⁴⁵Ti in the f7/2–p3/2 shell model with a Gaussian force, spin 5/2

⁴⁵Ti is modelled as two protons and three neutrons outside an inert ⁴⁰Ca core, in the finite basis of the orbits 0f7/2 and 1p3/2 at ε = 0 and 2.1 MeV. They interact only through the force v exp(−r₁₂²/(0.8 b)²), for oscillator orbitals of length b, with v = −40, −40, 8 and 8 MeV in triplet-even, singlet-even, triplet-odd and singlet-odd states. Bound E, the lowest of the 170 levels with spin I = 5/2.

Bounds are rounded outwards (lower ones down, upper ones up). Gaps come from the printed numbers, and each set of other percentages is rounded to sum to 100%, counting any unlisted rest.

Diagonal elements of the interaction V, in MeV:
f7/2–f7/2, J = 0…7: −1.78, −0.91, −0.52, −0.62, −0.25, −0.65, −0.14, −1.55
f7/2–p3/2, J = 2…5: −0.55, −0.73, −0.22, −1.48 (T = 0) and −0.89, −0.01, −0.30, 0.13 (T = 1)
p3/2–p3/2, J = 0…3: −1.52, −0.89, −0.36, −1.38
Between J = 0 pairs in f7/2, p3/2, V ≈ [−1.78, −0.67; −0.67, −1.52].

Average over all determinants of protons (f7/2)², neutrons (f7/2)³. Pair counts times means of the unrounded V, isospin 0 then 1, are 3.375·(−1.039) + 6.625·(−0.302) for f7/2–f7/2. With Σε = 0, this centroid, taken without regard to spin, is −5.51.

H is the sum over 10 pairs of V + (ε₁ + ε₂)/4, whose lowest eigenvalues, with their (J, T), are at least −2.057 (0, 1), −1.549 (7, 0), −1.359 (5, 0) and −1.038 (3, 0). So E ≥ 10·(−2.057) ≥ −20.57. By Sasaki's bound one pair state holds at most (5 − 1)/2 = 2 pairs, so filling the multiplets gives E ≥ 6·(−2.057) + 4·(−1.549) ≥ −18.54.

Minimizing ⟨H⟩ over two-body density matrices that obey necessary conditions gives a lower bound. Coupled to good angular momentum, the matrix has 30 entries, with ⟨I²⟩ = 35/4 (which fixes the spin only on average) and ⟨T²⟩ ≥ 3/4. D, Q and G require ⟨O†O⟩ ≥ 0 for O = aa, a†a† and a†a, and T1 and T2 require ⟨O†O + OO†⟩ ≥ 0 for a†a†a† and a†a†a, in blocks labelled by the rank and isospin of O. Where a row's optimum clearly violates a block not yet imposed, one is named.
conditions | blocks, largest size | E ≥ | gap | violated eigenvalue | time
D | 12, 3 | −18.49 | 245% | G(7, 0): −0.33 | 20 ms
DQ | 24, 3 | −18.49 | 245% | G(7, 0): −0.33 | 30 ms
DG | 28, 4 | −11.77 | 66% | T2(9/2, 1/2): −0.068 | 50 ms
DQG | 40, 4 | −11.77 | 66% | T2(9/2, 1/2): −0.068 | 50 ms
+T1 | 58, 12 | −11.77 | 66% | T2(9/2, 1/2): −0.068 | 0.1 s
+T2 | 79, 34 | −10.91 | 44% | – | 0.3 s
From above, diagonalization (1,161 states, 0.1 s) gives −9.27. So −10.91 ≤ E ≤ −9.27 MeV, with the lower bound from the +T2 row, whose own certificate isn't printed. Gaps to that upper bound are shares of 3.76 MeV, the trial state's gain below the centroid.

In the trial state, the DQG certificate's squares make up its gap of 2.50 MeV (G 79%, D 21%). Of its 16 G blocks, these matter most. Listed, from unrounded values, are the lowest eigenvalue at the DQ optimum, the MeV lost if the block is dropped, its squares' value in the trial state, and the main transitions in its leading square.
block | eigenvalue | loss | value | transitions
(5, 0) | −0.32 | 0.45 | 0.56 | 64% p3/2→f7/2, 27% f7/2→f7/2, 9% f7/2→p3/2
(7, 0) | −0.33 | 0.30 | 0.76 | 100% f7/2→f7/2
(3, 0) | −0.26 | 0.27 | 0.34 | 51% p3/2→f7/2, 40% f7/2→f7/2, 9% f7/2→p3/2
(1, 0) | −0.22 | 0.057 | 0.06 | 99% p3/2→p3/2
(2, 0) | −0.26 | 0.038 | 0.09 | 80% p3/2→f7/2, 19% f7/2→p3/2
(1, 1) | −0.31 | 0.017 | 0.16 | 54% p3/2→p3/2, 46% f7/2→f7/2

The orbits' occupations (uncertified), and the number of pairs in the fullest J = 0 isotriplet:
optimum | f7/2 | p3/2 | pairs
DQ | 4.42 | 0.58 | 6.00
DQG | 4.60 | 0.40 | 2.48
+T1 | 4.60 | 0.40 | 2.48
+T2 | 4.67 | 0.33 | 2.09
diagonalization | 4.73 | 0.27 | 1.08

With ⟨H⟩ ≤ −9.27 added, the last rung proves that the lowest state has, on average, 3.33 to 5.00 nucleons in f7/2 and 0.00 to 1.67 in p3/2.